Casimir bounds for a Heisenberg magnet in a field on an infinite chain of period four

Site i has spin sᵢ and spin vector Sᵢ (ħ = 1). H is the sum of h over all shifts of the site numbers by multiples of 4. Enclose the ground-state energy per cell, e₀, for
  (a) h = 2S₁·S₂ + 5S₂·S₃ + 2S₃·S₄ + 5S₄·S₅ − (7/2)(S₁ᶻ + S₂ᶻ + S₃ᶻ + S₄ᶻ), with all spins 1/2
  (b) h = 3S₁·S₂ + S₂·S₃ + S₃·S₄ + 2S₄·S₅ − 7(S₁ᶻ + S₂ᶻ + S₃ᶻ + S₄ᶻ), with all spins 3/2

Bounds are rounded outwards (lower ones down, upper ones up). Percentages come from the rounded numbers as printed.

(a) Giving each term its own lowest eigenvalue, e₀ ≥ −35/2. Larger blocks can do better, and the addition of angular momenta solves some of them. Translates of a term count as the same term.

If the spins of two groups of sites add up to p ≥ q, the scalar product of their spin vectors is at least −q(p + 1). Two groups of sites whose spins add up to p and q have, at total spin S, a scalar product of at least [S(S+1) − p(p+1) − q(q+1)]/2. When a block's field μ equals one of its allowed values of S, S(S+1)/2 − μS is least there. Allowing single bonds to take shares of the field, write h as the sum of the left sides in
  (7/2)S₅·S₄ ≥ −(7/2)·(1/2)·(3/2) = −21/8
  (3/2)[S₅·S₄ − (S₄ + S₅)ᶻ] ≥ (3/2)[(2 − 2·(3/4))/2 − 1] = −9/8
  2[S₁·S₂ − (S₁ + S₂)ᶻ] ≥ 2[(2 − 2·(3/4))/2 − 1] = −3/2
  (7/2)S₂·S₃ ≥ −21/8
  (3/2)[S₂·S₃ − (S₂ + S₃)ᶻ] ≥ −9/8
  2[S₃·S₄ − (S₃ + S₄)ᶻ] ≥ −3/2
The shared terms add up: 7/2 + 3/2 = 5 for S₄·S₅, S₂·S₃; −3/2 − 2 = −7/2 for S₁ᶻ, S₄ᶻ, S₃ᶻ; −2 − 3/2 = −7/2 for S₂ᶻ. So e₀ ≥ −21/2 = −10.5.

Allowing stars (a site with some of its neighbours), write h as the sum of the left sides in
  (13/4)[S₅·S₄ − (S₄ + S₅)ᶻ] ≥ (13/4)[(2 − 2·(3/4))/2 − 1] = −39/16
  (1/4)[S₁·S₂ − (S₁ + S₂)ᶻ] ≥ (1/4)[(2 − 2·(3/4))/2 − 1] = −3/16
  (13/4)[S₂·S₃ − (S₂ + S₃)ᶻ] ≥ −39/16
  (1/4)[S₃·S₄ − (S₃ + S₄)ᶻ] ≥ −3/16
  (7/4)S₅·(S₄ + S₆) ≥ −(7/4)·(1/2)·2 = −7/4
  (7/4)S₃·(S₂ + S₄) ≥ −7/4
Here 13/4 + 7/4 = 5 for S₄·S₅, S₂·S₃; −13/4 − 1/4 = −7/2 for S₁ᶻ, S₄ᶻ, S₃ᶻ; 1/4 + 7/4 = 2 for S₁·S₂, S₃·S₄; −1/4 − 13/4 = −7/2 for S₂ᶻ. So e₀ ≥ −35/4 = −8.75.

For an upper bound, take the state, repeated every four sites, with
  the singlets S₂·S₃ = S₄·S₅ = −3/4
A bond between separate factors of the state gives ⟨Sᵢᶻ⟩⟨Sⱼᶻ⟩. This gives ⟨h⟩ = 5·(−3/4) + 5·(−3/4) = −15/2 = −7.5.

Hence −8.75 ≤ e₀ ≤ −7.5, a gap of 17% of the trial energy's depth below the spectrum's mean (at 0). A ring of 12 sites gives −7.667 (uncertified).

(b) Term by term, e₀ ≥ −273/4.

Allowing single bonds to take shares of the field, write h as the sum of the left sides in
  (1/3)(−S₃·S₄) ≥ −3/4
  S₅·S₄ − (S₄ + S₅)ᶻ ≥ (2 − 2·(15/4))/2 − 1 = −15/4
  S₅·S₄ − 2(S₄ + S₅)ᶻ ≥ (6 − 2·(15/4))/2 − 4 = −19/4
  2[S₁·S₂ − (S₁ + S₂)ᶻ] ≥ 2[(2 − 2·(15/4))/2 − 1] = −15/2
  S₁·S₂ − 2(S₁ + S₂)ᶻ ≥ −19/4
  S₂·S₃ − 3(S₂ + S₃)ᶻ ≥ (12 − 2·(15/4))/2 − 9 = −27/4
  (4/3)[S₃·S₄ − 3(S₃ + S₄)ᶻ] ≥ (4/3)[(12 − 2·(15/4))/2 − 9] = −9
Here −1/3 + 4/3 = 1 for S₃·S₄; 1 + 1 = 2 for S₄·S₅; −1 − 1·2 − 2 − 1·2 = −7 for S₁ᶻ; −1 − 1·2 − (4/3)·3 = −7 for S₄ᶻ; 2 + 1 = 3 for S₁·S₂; −2 − 1·2 − 1·3 = −7 for S₂ᶻ; −1·3 − (4/3)·3 = −7 for S₃ᶻ. So e₀ ≥ −149/4 = −37.25.

Allowing stars, write h as the sum of the left sides in
  −S₃ᶻ ≥ −3/2
  (1/5)[S₅·S₄ − (S₄ + S₅)ᶻ] ≥ (1/5)[(2 − 2·(15/4))/2 − 1] = −3/4
  (7/5)[S₅·S₄ − 2(S₄ + S₅)ᶻ] ≥ (7/5)[(6 − 2·(15/4))/2 − 4] = −133/20
  (11/5)[S₁·S₂ − (S₁ + S₂)ᶻ] ≥ (11/5)[(2 − 2·(15/4))/2 − 1] = −33/4
  (2/5)[S₁·S₂ − 2(S₁ + S₂)ᶻ] ≥ (2/5)[(6 − 2·(15/4))/2 − 4] = −19/10
  S₂·S₃ − 3(S₂ + S₃)ᶻ ≥ −27/4
  S₃·S₄ − 3(S₃ + S₄)ᶻ ≥ −27/4
  (2/5)[S₅·(S₄ + S₆) − (5/2)(S₄ + S₅ + S₆)ᶻ] ≥ (2/5)[(35/4 − 15/4 − 12)/2 − 25/4] = −39/10
Here −1 − 1·3 − 1·3 = −7 for S₃ᶻ; 1/5 + 7/5 + 2/5 = 2 for S₄·S₅; −1/5 − (7/5)·2 − 11/5 − (2/5)·2 − (2/5)·(5/2) = −7 for S₁ᶻ; −1/5 − (7/5)·2 − 1·3 − (2/5)·(5/2) = −7 for S₄ᶻ; 11/5 + 2/5 + 2/5 = 3 for S₁·S₂; −11/5 − (2/5)·2 − 1·3 − (2/5)·(5/2) = −7 for S₂ᶻ. So e₀ ≥ −36.45.

For an upper bound, take the state, repeated every four sites, with
  S₅ and S₄ + S₆ (spin 3) coupled to spin 5/2 up, with scalar product −7/2 and ⟨S₄ᶻ⟩ = ⟨S₆ᶻ⟩ = 17/14, ⟨S₅ᶻ⟩ = 1/14
  S₃ᶻ = 3/2
In a group of sites at its largest spin p, Sᵢ acts as sᵢ/p times the group's spin, and an inner bond gives sᵢsⱼ. The moments follow from a rule: if spins p and q are coupled to total spin S with Sᶻ = S, the first has the mean z component [S(S+1) + p(p+1) − q(q+1)]/(2S + 2). This gives ⟨h⟩ = 3·(−7/4) + (17/14)·(3/2) + (3/2)·(17/14) + 2·(−7/4) − 7·4 = −927/28 ≤ −33.1071.

Hence −36.45 ≤ e₀ ≤ −33.1071, a gap of 10% of the trial energy's depth below the spectrum's mean (at 0). A ring of 4 sites gives −33.951.